Closed walks for free fermions on a strip of four triangles

Each site has one fermion mode, and the number of particles is free. Enclose the lowest eigenvalue E₀ of
  (a) H = (−2c₁†c₂ + c₁†c₃ − 2c₂†c₃ − c₂†c₄ + c₃†c₄ − c₃†c₅ − 2c₄†c₅ + c₄†c₆ − 2c₅†c₆ + h.c.)
  (b) H = (c₁†c₂ − c₁†c₃ − c₂†c₃ − c₂†c₄ − 2c₃†c₄ − c₃†c₅ − c₄†c₅ − c₄†c₆ + c₅†c₆ + h.c.) + c₁†c₁ − c₂†c₂ + c₃†c₃ + c₄†c₄ − c₅†c₅ + c₆†c₆
  (c) H = (−c₁†c₂ − c₁†c₃ − c₂†c₃ − c₂†c₄ − c₃†c₄ − c₃†c₅ − c₄†c₅ − c₄†c₆ − c₅†c₆ + h.c.) + 2c₃†c₃ + 2c₄†c₄

Bounds, including intermediate ones, are rounded outwards (lower ones down, upper ones up). Percentages come from the rounded numbers as printed.

(a) Let T be the one-particle matrix. Filling its negative levels gives E₀ = (tr T − S)/2, with S = tr |T|. S is bounded through the traces of powers of T, which are sums over closed walks. Here tr T = 0. Applied to each site's unit vector, T, T² and T³ give
  site 1 (and 6, in another order): (0, −2, 1, 0, 0, 0), (5, −2, 4, 3, −1, 0), (8, −21, 13, 8, −10, 5)
  site 2 (and 5): (−2, 0, −2, −1, 0, 0), (−2, 9, −3, −2, 4, −1), (−21, 12, −26, −21, 9, −10)
  site 3 (and 4): (1, −2, 0, 1, −1, 0), (4, −3, 7, 4, −2, 3), (13, −26, 16, 17, −21, 8)
Their squared norms add up to tr T² = 2·5 + 2·9 + 2·7 = 42, tr T⁴ = 2·55 + 2·115 + 2·103 = 546 and tr T⁶ = 2·863 + 2·1883 + 2·1895 = 9282. By Hölder's inequality, √((tr T²)³/tr T⁴) ≤ S ≤ √(n tr T²) for n sites. That is √(42³/546) ≤ S ≤ √(6·42), or 11.6487 ≤ S ≤ 15.8746.

By the rows' sums of absolute values, every level has a size x between 0 and 5. Sum over the levels a polynomial that is nonnegative there, and whose only odd power is x:
  (x − 2)²(5 − x)(x + 9) = −x⁴ + 57x² − 196x + 180, so S ≤ (−546 + 57·42 + 180·6)/196 = 732/49 ≤ 14.9388
  (x² − 6x + 8)²(x² + 12x + 44) = x⁶ − 48x⁴ + 1200x² − 3456x + 2816, so S ≤ (9282 − 48·546 + 1200·42 + 2816·6)/3456 = 8395/576 ≤ 14.5747
  x(x − 3)²(5 − x)(11x² + 121x + 384) = −11x⁶ + 518x⁴ − 9531x² + 17280x, so S ≥ (11·9282 − 518·546 + 9531·42)/17280 = 9149/720 ≥ 12.7069
Finally, E₀ = −S/2.

Hence −7.2874 ≤ E₀ ≤ −6.3534, a gap of 15% of the upper bound's depth below the spectrum's mean (at 0). Numerically (uncertified) E₀ ≈ −7.0649, so the upper bound has 76% of the slack.

(b) Here tr T = 2. Applied to each site's unit vector, T, T² and T³ give
  site 1 (and 6): (1, 1, −1, 0, 0, 0), (3, 1, −3, 1, 1, 0), (7, 4, −10, 5, 1, 0)
  site 2 (and 5): (1, −1, −1, −1, 0, 0), (1, 4, 1, 2, 2, 1), (4, −6, −10, −7, −4, 1)
  site 3 (and 4): (−1, −1, 1, −2, −1, 0), (−3, 1, 8, −2, 2, 1), (−10, −10, 12, −22, −7, 5)
So tr T² = 2·3 + 2·4 + 2·8 = 30, tr T⁴ = 2·21 + 2·27 + 2·83 = 262 and tr T⁶ = 2·191 + 2·218 + 2·902 = 2622. By Hölder's inequality, √(30³/262) ≤ S ≤ √(6·30), or 10.1515 ≤ S ≤ 13.4165.

Now x ≤ 6:
  (x − 2)²(6 − x)(x + 10) = −x⁴ + 72x² − 256x + 240, so S ≤ (−262 + 72·30 + 240·6)/256 = 1669/128 ≤ 13.0391
  (x² − 5x + 5)²(x² + 10x + 30) = x⁶ − 35x⁴ + 575x² − 1250x + 750, so S ≤ (2622 − 35·262 + 575·30 + 750·6)/1250 = 12.1616
  x(x − 3)²(6 − x)(2x² + 24x + 81) = −2x⁶ + 117x⁴ − 2349x² + 4374x, so S ≥ (2·2622 − 117·262 + 2349·30)/4374 = 7510/729 ≥ 10.3017
Finally, E₀ = (2 − S)/2.

Hence −5.0808 ≤ E₀ ≤ −4.1508, a gap of 18% of the upper bound's depth below the spectrum's mean (at 1). Numerically E₀ ≈ −4.8637, so the upper bound has 77% of the slack.

(c) Here tr T = 4. Applied to each site's unit vector, T, T² and T³ give
  site 1 (and 6): (0, −1, −1, 0, 0, 0), (2, 1, −1, 2, 1, 0), (0, −3, −8, 3, −1, −3)
  site 2 (and 5): (−1, 0, −1, −1, 0, 0), (1, 3, 0, −1, 2, 1), (−3, 0, −5, −8, 0, −1)
  site 3 (and 4): (−1, −1, 2, −1, −1, 0), (−1, 0, 8, −2, −1, 2), (−8, −5, 20, −13, −8, 3)
So tr T² = 2·2 + 2·3 + 2·8 = 26, tr T⁴ = 2·11 + 2·16 + 2·74 = 202 and tr T⁶ = 2·92 + 2·99 + 2·731 = 1844. By Hölder's inequality, √(26³/202) ≤ S ≤ √(6·26), or 9.3279 ≤ S ≤ 12.4900.

Now x ≤ 6:
  (x − 2)²(6 − x)(x + 10) = −x⁴ + 72x² − 256x + 240, so S ≤ (−202 + 72·26 + 240·6)/256 = 1555/128 ≤ 12.1485
  (x² − 4x + 3)²(x² + 8x + 19) = x⁶ − 23x⁴ + 235x² − 384x + 171, so S ≤ (1844 − 23·202 + 235·26 + 171·6)/384 = 2167/192 ≤ 11.2865
  x(x − 3)²(6 − x)(2x² + 24x + 81) = −2x⁶ + 117x⁴ − 2349x² + 4374x, so S ≥ (2·1844 − 117·202 + 2349·26)/4374 ≥ 9.4028
Finally, E₀ = (4 − S)/2.

Hence −3.6433 ≤ E₀ ≤ −2.7014, a gap of 20% of the upper bound's depth below the spectrum's mean (at 2). Numerically E₀ ≈ −3.5169, so the upper bound has 87% of the slack.